Strictly correlated electrons in N⁻ 1s² (2s,2p)⁶

In the continuum and atomic units, N⁻ is given a spherical model density ρ by Slater's rules, with ζ rounded to two decimals. Each shell's radial distribution is ∝ r²ⁿ exp(−2ζr): 1s² has n = 1, ζ = 7 − 0.3 = 6.7; (2s,2p)⁶ has n = 2, ζ = (7 − 5·0.35 − 2·0.85)/2 → 1.78. Pairs at distance d repel with w = 1/d. V is the least mean repulsion of any plan, a joint distribution of the 8 positions with density ρ.

Bounds on V are rounded outwards (lower ones down, upper ones up), and percentages come from the printed numbers unless stated otherwise. Each ⟨1/r⟩_k is rounded up.

Per electron, the shells have
shell | ⟨1/r⟩ | ⟨r⟩ | ⟨r²⟩ | mean 1/d with itself and later shells
1s | 6.70 | 0.224 | 0.0668 | 4.188, 0.8855
2sp | 0.890 | 1.40 | 2.37 | 0.6466
The Hartree energy is U = ½∬ρρ/d ≈ 2·4.188 + 12·0.8855 + 18·0.6466 ≈ 30.64. The unrounded terms give 30.64104, which is used below.

A first bound uses only ∫r²ρ ≈ 2·0.0668 + 6·2.37 ≈ 14.4. As Σ_{i<j} d² = 8Σ|r_i|² − |Σr_i|², the mean d² of the 28 pairs is at most (2/7)·14.4 ≈ 4.11, and since w is falling and convex in d², V is at least 28 times w at that d²: V ≥ 13.8.

A simple plan puts electron k in the k-th concentric shell of unit charge, in a random direction. By Newton's theorem it sees the inner ones as central charges, so V ≤ Σ(k − 1)⟨1/r⟩_k ≤ 1·3.54 + 2·1.61 + 3·1.07 + 4·0.844 + 5·0.694 + 6·0.568 + 7·0.418 ≤ 23.2.

Upper bounds. The mean number N(r) within r is 1, 2, … at r = 0.199, 0.441, 0.813, 1.07, 1.31, 1.59, 1.99. Cut ρ into 1600 thin shells of equal weight, deal them into 200 equally likely configurations, optimize each one's angles and rotate it at random. Placing electrons at N(r) = t, 1 + t, 2 + t, … for 0 < t < 1 gives V ≤ 19.9370, the zigzag t, 2 − t, 2 + t, 4 − t, 4 + t, … gives 19.6533, and annealing the deal gives 19.6453 (5 s).

Lower bounds. Suppose w ≥ g = u(r) + u(r′) + Σ_{l≤L} K_l(r, r′) P_l(cos θ) at all radii and mutual angles θ, where each kernel K_l is positive semidefinite. Summed over all pairs and self-pairs, its term is a sum of squared multipole moments, which average at least those of ρ (zero for l > 0). So V ≥ 7∫ρu + ½∬ρρK₀ − ½Σ∫ρK_l(r, r). A semidefinite program finds g in 18 radial splines, and interval arithmetic checks it everywhere, lowering it slightly where needed. Gaps to the best plan are relative to U − V ≈ 11.0:
L | unknowns | V ≥ | gap | time | g at r = r′ = 1.1
0 | 171 | 16.7232 | 27% | 7 s | 0.455
1 | 342 | 19.4433 | 1.8% | 11 s | 0.632 + 0.227 cos θ
2 | 513 | 19.6158 | 0.27% | 12 s | 0.682 + 0.307 cos θ + 0.080 P₂
3 | 684 | 19.6162 | 0.26% | 14 s | 0.682 + 0.307 cos θ + 0.080 P₂
4 | 855 | no gain | 0.26% | 19 s | 0.682 + 0.307 cos θ + 0.080 P₂
Terms of g under 0.0005 in size are left out.

So 19.6162 ≤ V ≤ 19.6453, and rounding outwards, −11.0249 ≤ V − U ≤ −10.9957. What follows is uncertified. In the best plan, multipole fluctuations account for 9% of the unrounded gap (l = 0), 12% (l = 1) and 15% (l = 2). The rest is any other l, w − g on the plan's pairs, and discretization. The point-charge-plus-continuum model of V − U, −1.451∫ρ^(4/3) + 0.005317∫|∇ρ|²/ρ^(4/3) ≈ −12.066 + 1.142 = −10.924, is too shallow, missing that bracket by 0.65% of U − V.

The bound's derivative approximates the Kantorovich potential v = δV/δρ; a trap −v would balance the repulsion. The last three columns are averages over the best plan, for an electron at r and for the count within r:
r | N(r) | ρ | v − v(2.8) | r² × outward force | distance to nearest neighbour | count's variance
0.082 | 0.20 | 64 | 7.65 | 0.03 | 0.42 | 0.16
0.14 | 0.58 | 29 | 7.33 | 0.13 | 0.41 | 0.24
0.26 | 1.37 | 6.2 | 6.44 | 0.51 | 0.40 | 0.24
0.49 | 2.11 | 0.75 | 4.87 | 1.43 | 0.52 | 0.15
0.77 | 2.86 | 0.44 | 3.52 | 2.34 | 0.75 | 0.24
0.98 | 3.63 | 0.33 | 2.80 | 2.91 | 0.97 | 0.77
1.2 | 4.54 | 0.23 | 2.20 | 3.48 | 1.2 | 0.61
1.3 | 4.95 | 0.19 | 1.97 | 3.72 | 1.3 | 0.25
1.6 | 6.03 | 0.098 | 1.39 | 4.44 | 1.5 | 0.40
1.8 | 6.60 | 0.061 | 1.07 | 4.82 | 1.6 | 0.36
2.2 | 7.34 | 0.022 | 0.553 | 5.37 | 2.0 | 0.23
2.8 | 7.82 | 0.0042 | 0 | 5.91 | 2.6 | 0.15

How closely the rounded series for g follow w at r = r′ = 1.1:
θ | w | L = 1 | L = 2 | L = 4
15° | 3.482 | 0.851 | 1.051 | 1.051
30° | 1.756 | 0.829 | 0.998 | 0.998
45° | 1.188 | 0.793 | 0.919 | 0.919
60° | 0.909 | 0.746 | 0.826 | 0.826
75° | 0.747 | 0.691 | 0.729 | 0.729
90° | 0.643 | 0.632 | 0.642 | 0.642
105° | 0.573 | 0.573 | 0.571 | 0.571
120° | 0.525 | 0.519 | 0.519 | 0.519
150° | 0.471 | 0.435 | 0.466 | 0.466
180° | 0.455 | 0.405 | 0.455 | 0.455

Each program's dual is a relaxed pair distribution. In any plan 8 + 2⟨Σ_{i<j} P_l(cos θ)⟩ is a mean square, but these distributions need to keep it nonnegative only for l ≤ L:
l | L = 1 | L = 2 | L = 4 | plan
1 | 0.1 | 0.2 | 0.1 | 0.2
2 | −11 | 4 | 4 | 4
3 | 14 | −0.6 | 2.1 | 1.7
4 | 21 | 27 | 27 | 25
5 | −1.3 | −3 | −0.4 | 2.2
6 | 6 | 15 | 15 | 11

Some of the plan's configurations, as radii and angles from the outermost, with their repulsion before rounding:
2.5 at 0°, 2.0 at 128°, 1.7 at 110°, 1.0 at 88°, 0.88 at 78°, 0.56 at 50°, 0.40 at 168°, 0.062 at 44°: repulsion 19.5
3.3 at 0°, 1.8 at 156°, 1.5 at 108°, 0.96 at 74°, 0.84 at 73°, 0.80 at 67°, 0.30 at 178°, 0.10 at 5°: repulsion 19.2
2.6 at 0°, 1.8 at 166°, 1.5 at 100°, 1.0 at 82°, 0.88 at 79°, 0.80 at 73°, 0.27 at 177°, 0.13 at 5°: repulsion 19.5
2.0 at 0°, 1.7 at 167°, 1.4 at 91°, 1.2 at 85°, 1.0 at 100°, 0.70 at 85°, 0.24 at 17°, 0.16 at 174°: repulsion 19.9
2.5 at 0°, 1.7 at 176°, 1.1 at 87°, 1.1 at 87°, 1.0 at 90°, 0.89 at 84°, 0.20 at 5°, 0.18 at 178°: repulsion 19.6